Delsarte–Yudin and Cohn–Woo three-point bounds for 10 axes on ℝP⁶ with the Riesz repulsion 1/√r

N = 10 undirected axes in ℝ⁷ act as classical particles. Two at an angle θ have the distance r = sin θ. The energy E sums 1/√r over all 45 pairs, and E₀ is its minimum.

Bounds are rounded outwards (lower ones down, upper ones up). The percentages that pairs and triples leave or close come from the printed bounds.

With t = cos²θ, a pair has f(t) = 1/(1 − t)^(1/4). The zonal polynomials of ℝP⁶ are P₁ = (7t − 1)/6, P₂ = (33t² − 18t + 1)/16, P₃ = (143t³ − 143t² + 33t − 1)/32, P₄ = (4199t⁴ − 6188t³ + 2730t² − 364t + 7)/384, … By the addition theorem, each structure factor S_k = 1 + (1/5) Σ_pairs P_k(t) is a sum of squares. For h = Σ c_k P_k,
E = 50 c₀ − 5 h(1) + Σ_pairs (f − h) + 5 Σ_(k≥1) c_k S_k,
so E₀ ≥ 50 c₀ − 5 h(1) if h ≤ f and c₁, c₂, … ≥ 0.

Where should h touch f? The uniform moments are ⟨t^j⟩ = 1/7, 1/21, … If S₁ to S_m vanished, a particle's 9 partners would have Σ t^j = 10⟨t^j⟩ − 1 = 3/7, −11/21, … up to j = m. Rule m, the Gauss or Radau quadrature for these sums, puts w partners at each root t of a polynomial. As f's derivatives are nonnegative, its Hermite interpolant there is an h ≤ f. Each has c_k ≥ 0, and proves E₀ ≥ 5 Σ w f. The last column is the rule's own 1 + Σ w P_(m+1)(t), which no real configuration can make negative. All entries are calculated from the unrounded t and w.
m | polynomial | t (w) | f(t) | lower bound | S_(m+1)
1 | 21t − 1 | 1/21 (9) | 1.012 | 45.5522 | 1.1
At m = 2, the rule has a root outside (0, 1). Rule 1 has S₃ = 1.1, S₄ = 0.89, S₅ = 1.1, S₆ = 0.92, S₇ = 1.0, and nothing negative up to k = 12, so by duality those degrees add nothing.

The tangent at t = 0.05 is, to 5 decimals,
h = 1.01291 + 0.26655(t − 0.05)
= 0.99958 + 0.26655t
= 1.03766 + 0.22848 P₁.
Here f − h = (t − 0.05)² f⁽²⁾(ξ)/2 ≥ 0, h(1) = 1.2661 and E₀ ≥ 45.552.

Rule 1 needs equiangular axes with Σ_z (x·z)(z·y) = (10/7) x·y. Among the 8 triangles on a pair, positive minus negative products of cosines would number (−4/7)/√t = −2.6186, so 2.6907 would be positive, which isn't an integer. About one particle, each of its partners would see others at azimuthal cosines 0.179 (×2.691), −0.279 (×5.309), so (from the unrounded values) their structure factors on S⁵ would start 0, 0, 1.44, 1.08, 0.83, 1.15.

For three distinct particles x, y, z let u = x·y, v = x·z, p = y·z − uv and q = (1 − u²)(1 − v²). The zonal polynomials of the azimuths about x become Q₀ = 1, Q₁ = p, Q₂ = (6p² − q)/5, Q₃ = (8p³ − 3pq)/5, Q₄ = (80p⁴ − 48p²q + 3q²)/35, Q₅ = (24p⁵ − 20p³q + 3pq²)/7, … Averaged over triples, for i, j of the parity of k, M_k[i, j] = 8⟨u^i v^j Q_k⟩ + ⟨u^(i+j) (1 − u²)^k⟩ is positive semidefinite, by the same addition theorem, and the Gram determinant requires q ≥ p². A semidefinite program adds this up to total degree D, and interval arithmetic verifies its bound (D = 20 lost precision and is left out).
D | moments | nearest shells t (w) with w > 0.06, uncertified | lower bound | seconds
8 | 14 | 0.05 (9) | no gain | 0.1
12 | 33 | 0.05 (9) | no gain | 0.6
16 | 63 | 0.05 (9) | no gain | 1.6

The best of 1000 numerical descents has, numerically, the same distances around every particle. Its pairs lie at t = 0.023 (×30), 0.096 (×15), where f = 1.006, 1.026 (at the unrounded t). Its verified energy gives 45.5522 ≤ E₀ ≤ 45.5629. Random positions average 47.177, so the correlation energy (the amount that the upper bound saves) is 1.614. Pairs alone leave 0.66% of the correlation energy. Triples close 0% of that at D = 8, 0% at D = 12 and 0% at D = 16, leaving 0.66%.